A local energy with a node for a Morse-like well

(a) A particle on the line has H = −d²/dx² + V with V = 2e^(−4x) − 10e^(−x) (ħ²/2m = 1). E₀ < E₁ < … are its levels. Bound the excited level E₁.
(b) As in (a), with V = 2e^(−4x) − 16e^(−x).

Bounds are rounded outwards (lower ones down, upper ones up). Gaps and percentages come from the rounded numbers as printed.

(a) Put y = e^(−x) > 0, so that y′ = −y and V = 2y⁴ − 10y.

Let ξ = P exp(−∫W dx) have one node. States that vanish at ξ's node form a subspace of codimension one, on which Barta's argument works on each side, so E₁ ≥ inf U with U = Hξ/ξ = V + W′ − W² + (2WP′ − P″)/P. W is chosen to cancel the pole, and primes mean d/dx.

Take P = y − 3/5 and W = −25y²/18. Then
  2WP′ − P″ = 25y³/9 − y = (25y²/9 + 5y/3)(y − 3/5)
  V + W′ − W² = 23y⁴/324 + 25y²/9 − 10y
  U = 23y⁴/324 + 50y²/9 − 25y/3
  U + 25/8 = 23y⁴/324 + 50y²/9 − 25y/3 + 25/8 = (50/9)(y − 3/4)² + 23y⁴/324 ≥ 0
so E₁ ≥ −25/8 > −3.13.

Take P = y − 2/3 and W = 23/18 − 8y/3. Then
  2WP′ − P″ = 16y²/3 − 32y/9 = (16y/3)(y − 2/3)
  V + W′ − W² = 2y⁴ − 64y²/9 − 14y/27 − 529/324
  U = 2y⁴ − 64y²/9 + 130y/27 − 529/324
  U + 17/8 = 2y⁴ − 64y²/9 + 130y/27 + 319/648 = y(y − 9/8)²(2y + 9/2) + (139/288)(y − 1)² + 293y/3456 + 25/2592 ≥ 0
so E₁ ≥ −17/8 > −2.13.

Upper bound. The eigenvalues of H on any two-dimensional subspace, its Ritz values, lie above E₀ and E₁ in turn. Take φ = y e^(−3y) and the orthogonal χ = (y − 1/3)φ. Matrix elements are taken as (g, Hh) = ∫(g′h′ + Vgh). Averaging over the normalized φ², ⟨yⁿ⁺¹⟩/⟨yⁿ⟩ = (n + 2)/6, so ⟨y⟩ = 1/3, ⟨y²⟩ = 1/6, ⟨y³⟩ = 1/9, ⟨y⁴⟩ = 5/54, ⟨y⁵⟩ = 5/54 and ⟨y⁶⟩ = 35/324. Then
  (φ, Hφ) = ⟨2y⁴ + 9y² − 16y + 1⟩ = 5/27 + 3/2 − 16/3 + 1 = −143/54
  (φ, Hχ) = ⟨2y⁵ − 2y⁴/3 + 9y³ − 22y² + 22y/3 − 1/3⟩ = 5/27 − 5/81 + 1 − 11/3 + 22/9 − 1/3 = −35/81
  (χ, Hχ) = ⟨2y⁶ − 4y⁵/3 + 83y⁴/9 − 28y³ + 53y²/3 − 28y/9 + 1/9⟩ = 35/162 − 10/81 + 415/486 − 28/9 + 53/18 − 28/27 + 1/9 = −71/486
  ‖χ‖² = ⟨y² − 2y/3 + 1/9⟩ = 1/6 − 2/9 + 1/9 = 1/18
The Ritz values solve (E + 143/54)(E + 71/27) = 2450/729, so E₀ ≤ −95/36 − √((1/108)² + 2450/729) < −4.47 and E₁ ≤ −95/36 + √((1/108)² + 2450/729) < −0.80.

So −2.13 ≤ E₁ ≤ −0.80, a gap of 35% of the spacing E₁ − E₀ (3.75). Numerically (uncertified) E₁ ≈ −0.881. On the same scale the lower bounds −3.13 and −2.13 miss it by 60% and 33%, and the upper by 2.2%.

(b) Put y = e^(−x) > 0, so that y′ = −y and V = 2y⁴ − 16y.

Take P = y − 2/3 and W = −9y²/8. Then
  2WP′ − P″ = 9y³/4 − y = (9y²/4 + 3y/2)(y − 2/3)
  V + W′ − W² = 47y⁴/64 + 9y²/4 − 16y
  U = 47y⁴/64 + 9y²/2 − 29y/2
  U + 189/20 = 47y⁴/64 + 9y²/2 − 29y/2 + 189/20 = (47/64)(y² − 4/3)² + (155/24)(y − 174/155)² + 8/1395 ≥ 0
so E₁ ≥ −189/20 = −9.45.

Take P = y − 1 and W = 23/10 − 14y/5. Then
  2WP′ − P″ = 28y²/5 − 28y/5 = (28y/5)(y − 1)
  V + W′ − W² = 2y⁴ − 196y²/25 − 8y/25 − 529/100
  U = 2y⁴ − 196y²/25 + 132y/25 − 529/100
  U + 25/4 = 2y⁴ − 196y²/25 + 132y/25 + 24/25 = (y − 6/5)²(2y² + 43y/9 + 2/3) + y³/45 + 2y²/25 ≥ 0
so E₁ ≥ −25/4 = −6.25.

Upper bound. Take φ = y^(5/2) e^(−4y) and the orthogonal χ = (y − 5/8)φ. Averaging over the normalized φ², ⟨yⁿ⁺¹⟩/⟨yⁿ⟩ = (n + 5)/8, so ⟨y⟩ = 5/8, ⟨y²⟩ = 15/32, ⟨y³⟩ = 105/256, ⟨y⁴⟩ = 105/256, ⟨y⁵⟩ = 945/2048 and ⟨y⁶⟩ = 4725/8192. Then
  (φ, Hφ) = ⟨2y⁴ + 16y² − 36y + 25/4⟩ = 105/128 + 15/2 − 45/2 + 25/4 = −1015/128
  (φ, Hχ) = ⟨2y⁵ − 5y⁴/4 + 16y³ − 50y² + 125y/4 − 125/32⟩ = 945/1024 − 525/1024 + 105/16 − 375/16 + 625/32 − 125/32 = −215/256
  (χ, Hχ) = ⟨2y⁶ − 5y⁵/2 + 537y⁴/32 − 64y³ + 137y²/2 − 25y + 625/256⟩ = 4725/4096 − 4725/4096 + 56385/8192 − 105/4 + 2055/64 − 125/8 + 625/256 = −3615/8192
  ‖χ‖² = ⟨y² − 5y/4 + 25/64⟩ = 15/32 − 25/32 + 25/64 = 5/64
The Ritz values solve (E + 1015/128)(E + 723/128) = 9245/1024, so E₀ ≤ −869/128 − √((73/64)² + 9245/1024) < −10.00 and E₁ ≤ −869/128 + √((73/64)² + 9245/1024) < −3.57.

So −6.25 ≤ E₁ ≤ −3.57, a gap of 41% of the spacing E₁ − E₀ (6.48). Numerically (uncertified) E₁ ≈ −3.721. On the same scale the lower bounds −9.45 and −6.25 miss it by 88% and 39%, and the upper by 2.3%.